Slowest relaxation of a stirred mixture of 4 species

N particles react by
2A ⇌ 2D, k = 1 forward, 1 back
A + B ⇌ 2C, k = 1 forward, 3 back
A + D ⇌ 2B, k = 18 forward, 2 back
B + C ⇌ 2C, k = 1 forward, 3 back
at rates k·nn′/N, or k·n(n − 1)/N for like reactants. Bound the master equation's least nonzero decay rate Δ, over all compositions, as N → ∞.

All bounds are rounded outwards (lower ones down, upper ones up). The percentage width comes from the printed bounds.

Write dp/dt = −Hp/N. Detailed balance holds at A:B:C:D = 1:3:1:1, so H is similar to a sum of positive terms hᵢⱼ, one for each pair of particles. Two particles: H = [[2,−2], [−2,2]] on AA,DD; H = [[1,0,−6], [0,1,−6], [−1,−1,12]] on AB,BC,CC; H = [[18,−4], [−18,4]] on AD,BB; and H = 0 on any other pair. So a pair term has norm 22.

Upper bounds. The fractions obey a′ = −2a² − ab − 18ad + 2b² + 3c² + 2d², b′ = −ab + 36ad − 4b² − bc + 6c², c′ = 2ab + bc − 9c², d′ = 2a² − 18ad + 2b² − 2d². Near an equilibrium, linear observables are eigenfunctions up to an error of order 1/√N, so each nonzero eigenvalue x of the linearized dynamics is at least Δ. Its matrix is minus the Jacobian. For example, by composition A:B:C:D,
1:3:1:1 has [[25,−11,−6,14], [−33,26,−9,−36], [−6,−3,15,0], [14,−12,0,22]]/6, x(36x³ − 528x² + 1813x − 1506) = 0, so Δ ≤ 1.242.

Lower bounds. H² sums products of pair terms that coincide (≥ 0), share one particle (T) or are disjoint (R ≥ 0). If T + tR ≥ κH for n particles and some fixed t, averaging over the n-subsets of N particles gives T + tR(n − 3)/(N − 3) ≥ κH(N − 2)/(n − 2). For large N the left side is at most H², so Δ ≥ κ/(n − 2). For n = 3, κ is the least generalized eigenvalue away from the zero mode. On the classes of connected states on which H acts:
AAA,ADD,BBD: H = [[6,−2,0], [−6,38,−4], [0,−36,4]], T = [[24,−80,8], [−240,800,−80], [216,−720,72]], κ(κ − 22) = 0, κ = 0
the 11 states connected to AAB: (κ² − κ − 4)(κ⁸ − 49κ⁷ + 616κ⁶ + 66κ⁵ − 12123κ⁴ + 6927κ³ + 37730κ² − 2192κ − 3328) = 0, κ = −3.761
AAC,CDD: H = [[2,−2], [−2,2]], T = [[0,0], [0,0]], κ = 0
ABD,BBB,BCD,CCD: H = [[19,−12,0,−6], [−18,12,0,0], [0,0,1,−6], [−1,0,−1,12]], T = [[180,−108,0,−108], [−162,96,0,108], [0,0,0,0], [−18,12,0,0]], κ(κ² − 8κ − 18) = 0, κ = 4 − √34
That proves nothing.

Lower bounds on Δ as n grows. Knabe's version uses only the n-particle gap ε and the pair term's norm, and the other columns are κ/(n − 2):
n | largest matrix | gap ε of H ≥ | Knabe (ε − 22)/(n − 2) | t = 0 | t = 1 | t = 100 | seconds
3 | 11 | 0.2437 | none | fails (≈ −3.8) | fails (≈ −3.8) | fails (≈ −3.8) | 0.02
4 | 35 | 0.07355 | none | fails (≈ −2.6) | fails (≈ −2.2) | fails (≈ −1.8) | 0.02
5 | 56 | 0.3118 | none | fails (≈ −1.6) | fails (≈ −1.3) | fails (≈ −0.32) | 0.02
7 | 120 | 1.094 | none | fails (≈ −1.1) | fails (≈ −0.64) | 1.179 | 0.04
10 | 286 | 2.738 | none | fails (≈ −0.68) | fails (≈ −0.15) | 1.218 | 0.2

So 1.218 ≤ Δ ≤ 1.242, a width of 1.9% of the upper bound. A worst state (uncertified) at n = 10, t = 100 has mean composition 18:45:17:20%, against 17:50:17:17% (100% in all before rounding) for the best equilibrium above.